Four spins coupled to two boson modes

X and Z are Pauli matrices, a string is a product of them, and a₁ and a₂ annihilate bosons. Enclose the lowest eigenvalue E₀ of
  (a) H = −Z₁Z₂ − Z₃Z₄ − 2X₁ − 3X₂ − 4X₃ − 2X₄ + 4a₁†a₁ + (a₁ + a₁†)(2Z₁ + 2Z₂ + Z₃ + Z₄) + 4a₂†a₂ + (a₂ + a₂†)(−Z₃ + Z₄)
  (b) H = −Z₁Z₂ − 2Z₃Z₄ − X₁ − X₂ − X₃ − X₄ + 2a₁†a₁ + (a₁ + a₁†)(Z₁ + 2Z₂ + 2Z₃ + Z₄) + 4a₂†a₂ + (a₂ + a₂†)(2Z₃ + Z₄)
  (c) H = −Z₁Z₂ + Z₃Z₄ − X₁ − X₂ − X₃ − X₄ + a₁†a₁ + (a₁ + a₁†)(Z₁ + Z₂ + Z₃ + Z₄) + a₂†a₂ + (a₂ + a₂†)(−Z₃ + Z₄)

Bounds are rounded outwards (lower ones down, upper ones up). Percentages come from the rounded numbers as printed.

(a) A mode of frequency ω that couples to a spin operator Q has ωa†a + (a + a†)Q = ω(a + Q/ω)†(a + Q/ω) − Q²/ω. The first term is nonnegative, and is dropped. Here Q²/ω is
  (2Z₁ + 2Z₂ + Z₃ + Z₄)²/4 = 5/2 + 2Z₁Z₂ + Z₁Z₃ + Z₁Z₄ + Z₂Z₃ + Z₂Z₄ + (1/2)Z₃Z₄, for a₁
  (−Z₃ + Z₄)²/4 = 1/2 − (1/2)Z₃Z₄, for a₂
so H ≥ −3 + K, with K = −3Z₁Z₂ − Z₃Z₄ − 2X₁ − 3X₂ − 4X₃ − 2X₄ − Z₁Z₃ − Z₁Z₄ − Z₂Z₃ − Z₂Z₄. On any set of mutually anticommuting strings P, Σ⟨P⟩² ≤ 1, because the operator Σ⟨P⟩P has the mean Σ⟨P⟩² and squares to that same number. These inequalities can be added with weights. The weighted sets
  3 × {Z₁Z₂, X₁}
  3 × {Z₁Z₂, X₂}
  2 × {X₃, Z₁Z₃}
  2 × {X₃, Z₂Z₃}
  2 × {X₄, Z₁Z₄}
  1 × {X₂, Z₂Z₄}
  1 × {X₄, Z₂Z₄}
  2 × {Z₃Z₄, X₃}
add up to 6⟨Z₁Z₂⟩² + 2⟨Z₃Z₄⟩² + 3⟨X₁⟩² + 4⟨X₂⟩² + 6⟨X₃⟩² + 3⟨X₄⟩² + 2⟨Z₁Z₃⟩² + 2⟨Z₁Z₄⟩² + 2⟨Z₂Z₃⟩² + 2⟨Z₂Z₄⟩² ≤ 16. By Cauchy–Schwarz, with each squared coupling divided by its coefficient in that sum,
  ⟨K⟩² ≤ 16·(9/6 + 1/2 + 4/3 + 9/4 + 16/6 + 4/3 + 1/2 + 1/2 + 1/2 + 1/2) = 556/3,
so E₀ ≥ −16.6138.

For an upper bound, give the spins (⟨Z⟩, ⟨X⟩) = (−0.96, 0.28), (−0.96, 0.28), (−0.6, 0.8), (−0.8, 0.6), so that ⟨Q⟩ is −5.24 for a₁ and −0.2 for a₂. A coherent state with a = −⟨Q⟩/ω adds −⟨Q⟩²/ω, and ⟨H⟩ = −(−0.96)·(−0.96) − (−0.6)·(−0.8) − 2·0.28 − 3·0.28 − 4·0.8 − 2·0.6 − 0.25·27.4576 − 0.25·0.04 = −14.076.

Hence −16.6138 ≤ E₀ ≤ −14.076, a gap of 18% of the trial energy's depth below the mean over all spin states with no bosons (at 0).

(b) Here Q²/ω is
  (Z₁ + 2Z₂ + 2Z₃ + Z₄)²/2 = 5 + 2Z₁Z₂ + 2Z₁Z₃ + Z₁Z₄ + 4Z₂Z₃ + 2Z₂Z₄ + 2Z₃Z₄, for a₁
  (2Z₃ + Z₄)²/4 = 5/4 + Z₃Z₄, for a₂
so H ≥ −25/4 + K, with K = −3Z₁Z₂ − 5Z₃Z₄ − X₁ − X₂ − X₃ − X₄ − 2Z₁Z₃ − Z₁Z₄ − 4Z₂Z₃ − 2Z₂Z₄. The weighted sets
  3 × {Z₁Z₂, X₁}
  1 × {X₁, Z₁Z₃}
  1 × {X₃, Z₁Z₃}
  4 × {X₂, Z₂Z₃}
  1 × {X₄, Z₁Z₄}
  2 × {X₄, Z₂Z₄}
  3 × {Z₃Z₄, X₃}
  2 × {Z₃Z₄, X₄}
add up to 3⟨Z₁Z₂⟩² + 5⟨Z₃Z₄⟩² + 4⟨X₁⟩² + 4⟨X₂⟩² + 4⟨X₃⟩² + 5⟨X₄⟩² + 2⟨Z₁Z₃⟩² + ⟨Z₁Z₄⟩² + 4⟨Z₂Z₃⟩² + 2⟨Z₂Z₄⟩² ≤ 17. By Cauchy–Schwarz,
  ⟨K⟩² ≤ 17·(9/3 + 25/5 + 1/4 + 1/4 + 1/4 + 1/5 + 4/2 + 1 + 16/4 + 4/2) = 6103/20,
so E₀ ≥ −23.7186.

For an upper bound, give the spins (⟨Z⟩, ⟨X⟩) = (−0.96, 0.28), (−1, 0), (−1, 0), (−1, 0), so that ⟨Q⟩ is −5.96 for a₁ and −3 for a₂. Then ⟨H⟩ = −(−0.96)·(−1) − 2·(−1)·(−1) − 0.28 − 0.5·35.5216 − 0.25·9 = −23.2508.

Hence −23.7186 ≤ E₀ ≤ −23.2508, a gap of 2.0% of the trial energy's depth below the mean over all spin states with no bosons (at 0).

(c) Here Q²/ω is
  (Z₁ + Z₂ + Z₃ + Z₄)²/1 = 4 + 2Z₁Z₂ + 2Z₁Z₃ + 2Z₁Z₄ + 2Z₂Z₃ + 2Z₂Z₄ + 2Z₃Z₄, for a₁
  (−Z₃ + Z₄)²/1 = 2 − 2Z₃Z₄, for a₂
so H ≥ −6 + K, with K = −3Z₁Z₂ + Z₃Z₄ − X₁ − X₂ − X₃ − X₄ − 2Z₁Z₃ − 2Z₁Z₄ − 2Z₂Z₃ − 2Z₂Z₄. The weighted sets
  3 × {Z₁Z₂, X₁}
  2 × {X₃, Z₁Z₃}
  2 × {X₂, Z₂Z₃}
  2 × {X₄, Z₁Z₄}
  1 × {X₂, Z₂Z₄}
  1 × {X₄, Z₂Z₄}
  1 × {Z₃Z₄, X₃}
add up to 3⟨Z₁Z₂⟩² + ⟨Z₃Z₄⟩² + 3⟨X₁⟩² + 3⟨X₂⟩² + 3⟨X₃⟩² + 3⟨X₄⟩² + 2⟨Z₁Z₃⟩² + 2⟨Z₁Z₄⟩² + 2⟨Z₂Z₃⟩² + 2⟨Z₂Z₄⟩² ≤ 12. By Cauchy–Schwarz,
  ⟨K⟩² ≤ 12·(9/3 + 1 + 1/3 + 1/3 + 1/3 + 1/3 + 4/2 + 4/2 + 4/2 + 4/2) = 160,
so E₀ ≥ −6 − 4√10 ≥ −18.6492.

For an upper bound, give the spins (⟨Z⟩, ⟨X⟩) = (−1, 0), (−1, 0), (−0.96, 0.28), (−0.96, 0.28), so that ⟨Q⟩ is −3.92 for a₁ and 0 for a₂. Then ⟨H⟩ = −(−1)·(−1) + (−0.96)·(−0.96) − 0.28 − 0.28 − 15.3664 = −16.0048.

Hence −18.6492 ≤ E₀ ≤ −16.0048, a gap of 17% of the trial energy's depth below the mean over all spin states with no bosons (at 0).